Completing the square for an inverse-square-plus-quartic potential in two dimensions

(a) A particle in two dimensions has H = −∇² + V with V = 2r⁴ + 1/r² (ħ²/2m = 1). E₀ is its lowest energy. Bound E₀ from below by factorizing H, and from above by a trial state.
(b) A particle in two dimensions has H = −∇² + V with V = 2r⁴ + 3/r² (ħ²/2m = 1). E₀ is its lowest energy with angular momentum ℓ = 1. The rest is as in (a).

Bounds are rounded outwards (lower ones down, upper ones up). Gaps, and the percentages by which bounds miss, come from the rounded numbers as printed.

(a) The ground state has no node, so work among radial states. Here ∇²ψ = ψ″ + ψ′/r, with weight r.

For real W(r), integrating ‖ψ′ + Wψ‖² by parts gives H = A†A + U, with A = d/dr + W and U = V + div W − W², where div W = W′ + W/r (it is enough to treat ψ that vanish near r = 0). As A†A ≥ 0, E₀ ≥ inf U, and a number lies under U if the difference can be written with no negative term.

With W = ar², U = (2 − a²)r⁴ + 3ar + 1/r², and inf U is largest near a = 1.41. For W = 4r²/3,
  div W = 4r and W² = 16r⁴/9
  U = 2r⁴/9 + 4r + 1/r²
  r²(U − 29/6) = 2r⁶/9 + 4r³ − 29r²/6 + 1 = (r − 3/4)²(2r⁴/9 + r³/3 + 3r²/8 + 35r/8 + 821/1632) + (2209/2176)(r − 79/94)² ≥ 0
so E₀ ≥ 29/6 > 4.8333.

With W = br + a, U = 2r⁴ − b²r² − 2abr + 2b − a² + a/r + 1/r², and inf U is largest near a = −2.41 and b = 3.66. For W = 15r/4 − 5/2,
  div W = 15/2 − 5/(2r) and W² = 225r²/16 − 75r/4 + 25/4
  U = 2r⁴ − 225r²/16 + 75r/4 + 5/4 − 5/(2r) + 1/r²
  r²(U − 197/32) = 2r⁶ − 225r⁴/16 + 75r³/4 − 157r²/32 − 5r/2 + 1 = (r − 1/2)²[r(r − 5/4)²(2r + 7) + (29/16)(r − 42/29)² + 223/1856] + 5/256 ≥ 0
so E₀ ≥ 197/32 > 6.1562.

With W = kr² + br + a/r, U = (2 − k²)r⁴ − 2bkr³ − b²r² + (3k − 2ak)r + 2b − 2ab + (1 − a²)/r², and inf U is largest near a = −0.936, b = 1.19 and k = 0.888. For W = 13r²/15 + 6r/5 − 14/(15r),
  div W = 13r/5 + 12/5 and W² = 169r⁴/225 + 52r³/25 + 36r²/25 − 364r/225 − 56/25 + 196/(225r²)
  U = 281r⁴/225 − 52r³/25 − 36r²/25 + 949r/225 + 116/25 + 29/(225r²)
  r²(U − 67/10) = 281r⁶/225 − 52r⁵/25 − 36r⁴/25 + 949r³/225 − 103r²/50 + 29/225 = (r − 1/2)²[(r − 9/8)²(281r²/225 + 1781r/900 + 217/960) + (1/16)(r − 4427/3600)² + 26/50625] + (169/3600)(r − 11/13)² ≥ 0
so E₀ ≥ 67/10 = 6.7.

Upper bound. The mean energy of any trial state is at least E₀. The state ψ = r e^(−ar²/2) has ⟨rⁿ⁺²⟩/⟨rⁿ⟩ = (n + 4)/(2a), and kinetic energy a. So ⟨H⟩ = a + 12/a² + a, which has a minimum near a = 2.29, and a = 7/3 gives E₀ ≤ 7/3 + 108/49 + 7/3 = 1010/147 < 6.8708.

A more flexible state does better. Take ψ = (1 + r²)φ with φ = r e^(−8r²/5), so that ψ′/φ = −16r³/5 − r/5 + 1/r. Averaging over the normalized φ², ⟨rⁿ⁺²⟩/⟨rⁿ⟩ = 5(n + 4)/32, so ⟨1/r²⟩ = 16/5, ⟨r²⟩ = 5/8, ⟨r⁴⟩ = 75/128, ⟨r⁶⟩ = 375/512 and ⟨r⁸⟩ = 9375/8192. Then
  norm = ⟨r⁴ + 2r² + 1⟩ = 75/128 + 5/4 + 1 = 363/128
  kinetic = ⟨256r⁶/25 + 32r⁴/25 − 159r²/25 − 2/5 + 1/r²⟩ = 15/2 + 3/4 − 159/40 − 2/5 + 16/5 = 283/40
  potential = ⟨2r⁸ + 4r⁶ + 2r⁴ + r² + 2 + 1/r²⟩ = 9375/4096 + 375/128 + 75/64 + 5/8 + 2 + 16/5 = 250171/20480
and E₀ ≤ (283/40 + 250171/20480)/(363/128) < 6.8022.

So 6.7000 ≤ E₀ ≤ 6.8022, a gap of 2.3% of the zero-point energy (4.42). Numerically (uncertified) E₀ ≈ 6.79630. On the same scale the lower bounds 4.8333, 6.1562 and 6.7000 miss it by 44%, 14% and 2.2%, and the upper bounds 6.8708 and 6.8022 by 1.7% and 0.13%. In the numerical state, and for the last W, ⟨A†A⟩ makes up 3% of E₀ − 67/10 and ⟨U − 67/10⟩ the other 97%.

(b) Writing ψ = re^(iθ)f(r) makes f a radial function in 4 dimensions, with ∇²f = f″ + 3f′/r and weight r³.

For real W(r), integrating ‖f′ + Wf‖² by parts gives H = A†A + U, with A = d/dr + W and U = V + div W − W², where div W = W′ + 3W/r (it is enough to treat f that vanish near r = 0).

With W = ar², U = (2 − a²)r⁴ + 5ar + 3/r², and inf U is largest near a = 1.41. For W = 11r²/8,
  div W = 55r/8 and W² = 121r⁴/64
  U = 7r⁴/64 + 55r/8 + 3/r²
  r²(U − 59/6) = 7r⁶/64 + 55r³/8 − 59r²/6 + 3 = r(r − 1)²(7r³/64 + 7r²/32 + 21r/64 + 117/16) + (857/192)(r − 702/857)² + 69/13712 ≥ 0
so E₀ ≥ 59/6 > 9.833.

Upper bound. The state f = r e^(−ar²/2) has ⟨rⁿ⁺²⟩/⟨rⁿ⟩ = (n + 6)/(2a), and kinetic energy 3a/2. So ⟨H⟩ = 3a/2 + 24/a² + 3a/2, which has a minimum near a = 2.52, and a = 5/2 gives E₀ ≤ 15/4 + 96/25 + 15/4 = 567/50 = 11.34.

A more flexible state does better. Take f = (1 + r²)φ with φ = r e^(−5r²/3), so that f′/φ = −10r³/3 − r/3 + 1/r. Averaging over the normalized φ², ⟨rⁿ⁺²⟩/⟨rⁿ⟩ = 3(n + 6)/20, so ⟨1/r²⟩ = 5/3, ⟨r²⟩ = 9/10, ⟨r⁴⟩ = 27/25, ⟨r⁶⟩ = 81/50 and ⟨r⁸⟩ = 729/250. Then
  norm = ⟨r⁴ + 2r² + 1⟩ = 27/25 + 9/5 + 1 = 97/25
  kinetic = ⟨100r⁶/9 + 20r⁴/9 − 59r²/9 − 2/3 + 1/r²⟩ = 18 + 12/5 − 59/10 − 2/3 + 5/3 = 31/2
  potential = ⟨2r⁸ + 4r⁶ + 2r⁴ + 3r² + 6 + 3/r²⟩ = 729/125 + 162/25 + 54/25 + 27/10 + 6 + 5 = 7043/250
and E₀ ≤ (31/2 + 7043/250)/(97/25) = 5459/485 < 11.256.

So 9.833 ≤ E₀ ≤ 11.256, a gap of 23% of the height above the bottom of the well (6.30). Numerically (uncertified) E₀ ≈ 11.2487. On the same scale the lower bound misses it by 22%, and the upper bounds 11.340 and 11.256 by 1.4% and 0.12%. In the numerical state, ⟨A†A⟩ makes up 15% of E₀ − 59/6 and ⟨U − 59/6⟩ the other 85%.